Ising model on the triangular bilayer, with J₁, J₁′, J₂, W and h

The infinite triangular bilayer consists of the integer points (x, y, z) with z = 0 or 1, with metric R² = x² + xy + y² + z². Each site has a spin σ = ±1, and H = Σ J σᵢσⱼ + Σ W σᵢσⱼσₖ − Σ h σᵢ, counting each pair once, with couplings labelled by symmetry class. W acts on every image of the equilateral triangle (0,0,0), (1,0,0), (0,1,0) (2 per site).

class | R² | example | pairs per site
1 | 1 | (0,0,0) to (1,0,0), Δz = 0 | 3
1′ | 1 | (0,0,0) to (0,0,1), Δz = ±1 | 1/2
2 | 2 | (0,0,0) to (1,0,1) | 3

Bound the ground-state energy per site, E₀, for (J₁, J₁′, J₂, W, h) = (8, 8, 7, −4, 28), (8, 4, 5, −3, 17) and (3, −2, 2, 1, 1).

With spatial averages M = ⟨σ⟩, C = ⟨σᵢσⱼ⟩ and T = ⟨σᵢσⱼσₖ⟩, the energy per site is E = 3J₁C₁ + (1/2)J₁′C₁′ + 3J₂C₂ + 2WT − hM. An inequality that holds in every state of a small cluster can be averaged over all the cluster's symmetry images. That makes it a linear constraint on these moments in any configuration, periodic or not. Below, a, b, c, … are the values on a cluster's sites, in order, and brackets give the classes of their pairs. Each step adds a constraint that the last optimum violates, and minimizes E again. The steps were picked from a wider search, with the final certificate known.

For (8, 8, 7, −4, 28), E = −28M + 24C₁ + 4C₁′ + 21C₂ − 8T. Term by term, E ≥ −85 at the moments (M, C₁, C₁′, C₂, T) = (1, −1, −1, −1, 1).
On the pair a (0,0,0), b (1,0,1) [in class 2], L₁ = ⟨(1−a)(1−b)⟩ = 1 − 2M + C₂ ≥ 0. It was −2 at the last optimum; now linear programming gives E ≥ −57 at (0, −1, −1, −1, 1).
On the equilateral triangle a (0,0,0), b (1,0,0), c (0,1,0) [all pairs in class 1], ⟨(a+b+c)²⟩ = 3 + 6C₁ ≥ 1, as the sum is odd, so L₂ = 1 + 3C₁ ≥ 0. It was −2; now E ≥ −41 at (0, −1/3, −1, −1, 1).
On (0,0,0), (1,0,0), (0,0,1) [ab in class 1; ac in 1′; bc in 2], (a+b+c)² ≥ 1 gives L₃ = 1 + C₁ + C₁′ + C₂ ≥ 0. It was −4/3; now E ≥ −107/3 at (0, −1/3, 1/3, −1, 1).
On (0,0,0), (0,1,0), (1,0,1) [ab in 1; ac, bc in 2], (a+b+c)² ≥ 1 gives L₄ = 1 + C₁ + 2C₂ ≥ 0. It was −4/3; now E ≥ −101/3 at (1/3, −1/3, −1/3, −1/3, 1).
On (0,0,0), (1,0,0), (0,1,0) [all pairs in class 1; abc in T], L₅ = ⟨(1−a)(1−b)(1−c)⟩ = 1 − 3M + 3C₁ − T ≥ 0. It was −2; now E ≥ −119/5 at (1/5, 1/5, −3/5, −3/5, 1).
On the tetrahedron a (0,0,0), b (0,1,0), c (0,0,1), d (1,0,1) [ab, cd in 1; ac in 1′; ad, bc, bd in 2], ⟨(a+b+c+d−1)²⟩ = 5 − 8M + 4C₁ + 2C₁′ + 6C₂ ≥ 1, so L₆ = 2 − 4M + 2C₁ + C₁′ + 3C₂ ≥ 0. It was −4/5; now E ≥ −103/5 at (1/5, 1/5, 1/5, −3/5, 1).
On a (0,0,0), b (1,0,0), c (0,1,0), d (0,0,1), e (1,0,1), f (0,1,1), add these lines, whose means follow the arrows:
  −(a + b + c + d + e + f) → −6M
  ab + ac + bc + de + df + ef → 6C₁
  2(ae + af + bd + bf + cd + ce) → 12C₂
  −(abc + def) → −2T
Over 2⁶ states the least sum is −6, so L₇ = 3 − 3M + 3C₁ + 6C₂ − T ≥ 0. It was −8/5; now E ≥ −167/9 at (1/9, 1/9, −7/9, −1/3, 1).
On the square a (0,0,0), b (1,0,0), c (0,0,1), d (1,0,1) [ab, cd in 1; ac, bd in 1′; ad, bc in 2], ⟨(a+b+c+d−1)²⟩ = 5 − 8M + 4C₁ + 4C₁′ + 4C₂ ≥ 1, so L₈ = 1 − 2M + C₁ + C₁′ + C₂ ≥ 0. It was −2/9; now E ≥ −53/3 at (1/3, 1/3, −1/3, −1/3, 1).
The certificate is E + 53/3 = (23/6)L₅ + (17/6)L₇ + 4L₈ + (4/3)(1 − T), in which no term is negative. From above, a search of periodic cells suggests σ = −1 only at (0,0,1), (1,0,1), with periods (1,1,0), (−1,2,0) (6-site cell). Per cell 6 of 18, 2 of 3 and 12 of 18 pairs are antiparallel, which matches the optimum, so E₀ = −53/3.
Relative to the ordering energy (a uniformly random configuration’s energy minus this one’s), 53/3, the gap went 381%, 223%, 132%, 102%, 91%, 35%, 17%, 5.0%, 0, and dropping one constraint reopens it to 53% (L₅), 17% (L₇) or 5.0% (L₈). For general couplings the multipliers are (2h − 6J₁ − J₁′)/4 on L₁, (18J₁ − 3J₁′ − 12J₂ + 2h)/24 on L₅, (6J₁ − J₁′ + 12J₂ − 2h)/24 on L₇, J₁′/2 on L₈ and (J₁′ − 6J₁ − 12W)/6 on (1 − T). Varying W alone, the proof holds for W ≤ −10/3.

For (8, 4, 5, −3, 17), E = −17M + 24C₁ + 2C₁′ + 15C₂ − 6T. With L₁ to L₈, E ≥ −14 at (−1/3, −1/3, −1/3, −1/3, 1).
On a (0,0,0), b (1,0,0), c (0,1,0), d (0,0,1), e (1,0,1) [ab, ac, bc, de in 1; ad, be in 1′; ae, bd, cd, ce in 2], ⟨(a+b+c+d+e)²⟩ = 5 + 8C₁ + 4C₁′ + 8C₂ ≥ 1, so L₉ = 1 + 2C₁ + C₁′ + 2C₂ ≥ 0. It was −2/3; now E ≥ −38/3 at (−1/3, −1/3, 1/3, −1/3, 1).
On the sites of L₇, add:
  ab + ac + bc + de + df + ef → 6C₁
  ad + be + cf → 3C₁′
  ae + af + bd + bf + cd + ce → 6C₂
  −(abc + def) → −2T
Over 2⁶ states the least sum is −3, so L₁₀ = 3 + 6C₁ + 3C₁′ + 6C₂ − 2T ≥ 0. It was −2; now E ≥ −37/3 at (0, −1/3, 1/3, −1/3, 0).
The certificate is E + 37/3 = 3L₄ + (29/6)L₅ + (5/6)L₇ + (3/2)L₉ + (1/6)L₁₀. Take σ = −1 only at (0,0,0), (1,0,0), (0,0,1), with periods (1,1,0), (−1,2,0) (6-site cell). Per cell 12 of 18, 1 of 3 and 12 of 18 pairs are antiparallel, which matches the optimum, so E₀ = −37/3.
Relative to the ordering energy, 37/3, the gap went 14%, 2.7%, 0, and dropping one constraint reopens it to 68% (L₅), 3.6% (L₇), 2.7% (L₉) or 2.7% (L₁₀). Dropping just L₄ costs nothing. As C₁ = −1/3 + L₄ + (1/3)L₅ − (1/3)L₇, any configuration within ε of E₀ has −1/3 − (2/5)ε ≤ C₁ ≤ −1/3 + (1/3)ε.

For (3, −2, 2, 1, 1), E = −M + 9C₁ − C₁′ + 6C₂ + 2T. With L₁ to L₁₀, E ≥ −25/3 at (1/3, −1/3, 1, −1/3, −1).
The certificate is E + 25/3 = (1/2)L₁ + (25/12)L₂ + (11/4)L₄ + (1 − C₁′) + 2(1 + T). Take σ = −1 only where x − y ≡ 0 mod 3 (6-site cell). Per cell 12 of 18, 0 of 3 and 12 of 18 pairs are antiparallel, which matches the optimum, so E₀ = −25/3.
Relative to the ordering energy, 25/3, dropping one constraint reopens the gap to 40% (L₂) or 16% (L₄). Dropping just L₁ costs nothing. For general couplings the multipliers are h/2 on L₁, (12J₁ − 6J₂ + h)/12 on L₂, (6J₂ − h)/4 on L₄, −J₁′/2 on (1 − C₁′) and 2W on (1 + T). Varying h alone, the proof holds for 0 ≤ h ≤ 12.

The searches whose results were kept took 0.4 s, with candidate clusters and inequalities already listed.